Band bottom of a square array of quantum dots with plane group p4mm

A particle in the infinite continuum has H = −∇²/(4π²) + V. The cell is spanned by perpendicular vectors of length 1. With centres in fractional coordinates, V = −5 in discs of radius 0.09 centred at (1/4, 1/4), (1/4, 3/4), (3/4, 1/4) and (3/4, 3/4); V = −10 in a disc of radius 0.13 centred at (0, 0); and V = 0 elsewhere. Bound its least energy E₀.

Bounds are rounded outwards (lower ones down, upper ones up), and each term in a sum's upper bound is rounded up. Percentage widths come from the printed numbers.

The discs fill f = 4×π×0.09² ≈ 0.1018 and π×0.13² ≈ 0.05309 of the cell. So ⟨V⟩ ≈ −1.0399, its variance is σ² ≈ 6.773, and −10 ≤ E₀ ≤ −1.03. Wave vectors are listed in the reciprocal basis, so exp(2πi G·r) is periodic for integers G = (h, j), and |G|² = h² + j². The ground state is periodic, and every wave but the constant has kinetic energy t = |G|² ≥ 1. Temple's bound fails, since 1 − 10 doesn't exceed ⟨V⟩. Capping all those t at 1 lowers H to 1 + V minus the projector on the constant. So E is a lower bound if 1 + V − E is positive, with harmonic mean at least 1. At E = −9.06 that mean is 1/(0.1018/5.06 + 0.05309/0.06 + 0.84511/10.06) ≈ 1.011.

The Fourier coefficients are V(G) = Σ V f F S, where F = 2J₁(x)/x at x = 2π|G| × radius, and S is the mean of exp(−2πi G·r) over the centres. Let w sum |V(G)|² over a set of equivalent G, so that by Parseval the w total σ². Off the constant, H ≥ t − 10, so by the Schur complement any E below −9 with Σ w/(t − 10 − E) ≤ ⟨V⟩ − E is a lower bound. Try E = −9.15, with F and w calculated from unrounded values:

G | count | t | x | F | S | w | w/(t − 0.85) ≤
(1, 0) | 4 | 1 | 0.57, 0.82 | 0.961, 0.919 | 0, 1 | 0.9520 | 6.347
(1, 1) | 4 | 2 | 0.80, 1.16 | 0.922, 0.842 | 0, 1 | 0.7998 | 0.696
(2, 0) | 4 | 4 | 1.13, 1.63 | 0.848, 0.702 | −1, 1 | 0.0141 | 0.005
(2, 1) | 8 | 5 | 1.26, 1.83 | 0.813, 0.637 | 0, 1 | 0.9153 | 0.221
(2, 2) | 4 | 8 | 1.60, 2.31 | 0.713, 0.466 | 1, 1 | 1.488 | 0.209
(3, 0) | 4 | 9 | 1.70, 2.45 | 0.681, 0.415 | 0, 1 | 0.195 | 0.024
(3, 1) | 8 | 10 | 1.79, 2.58 | 0.650, 0.368 | 0, 1 | 0.306 | 0.034
(3, 2) | 8 | 13 | 2.04, 2.95 | 0.563, 0.244 | 0, 1 | 0.134 | 0.012

The remaining 1.969, or 29% of σ², has t ≥ 16 and adds at most 0.130. The total, 7.678, is under ⟨V⟩ − E ≥ 8.110, so E₀ ≥ −9.15, which is worse than −9.06.

Now keep all waves below t = Λ, and write [g] for a function's matrix in them. Schur's bound subtracts ([V²] − [V]²)/(Λ − 10 − E) from [V]. Capping the kinetic energy at Λ replaces [V] by [1/(Λ + V − E)]⁻¹ − Λ + E, since a positive g is at least [1/g]⁻¹. Either way, E is a lower bound if t plus that matrix has no eigenvalue below E.

waves | Λ | Ritz (upper) | Schur | capped | width/(⟨V⟩ − E₀) | time
1 | 1 | −1.03 | −9.78 | −9.06 | 171% | 4 ms
9 | 4 | −2.90 | −9.49 | −7.29 | 94% | 5 ms
21 | 8 | −4.49 | −7.95 | −6.37 | 40% | 5 ms
69 | 25 | −5.67 | −5.90 | −5.85 | 3.8% | 12 ms
193 | 64 | −5.716 | −5.763 | −5.758 | 0.90% | 50 ms
593 | 193 | −5.7263 | −5.7353 | −5.7351 | 0.19% | 0.5 s

So −5.7351 ≤ E₀ ≤ −5.7263. The table's percentages take ⟨V⟩ − E₀ as 4.6864. From 69 waves on, the width falls about as Λ^−1.5. The Ritz state has kinetic energy 2.8, and 0.13% and 85% of its weight in the two sets of discs, which fill 10% and 5.3%.

Second-order perturbation theory has Σw/t ≈ 0.952 + 0.400 + 0.004 + 0.183 + 0.186 + 0.022 + 0.031 + 0.010, plus at most 0.124. Its energy, in [−2.96, −2.82], is provably too high.

At other strengths:

V scaled by | ⟨V⟩ | capped, one wave | E₀ from 193 waves
−1 | 1.04 | 0.13 | [0.439, 0.444]
0.25 | −0.26 | −1.59 | [−0.490, −0.487]
1 | −1.04 | −9.06 | [−5.758, −5.716]
4 | −4.16 | −39.06 | [−34.14, −33.86]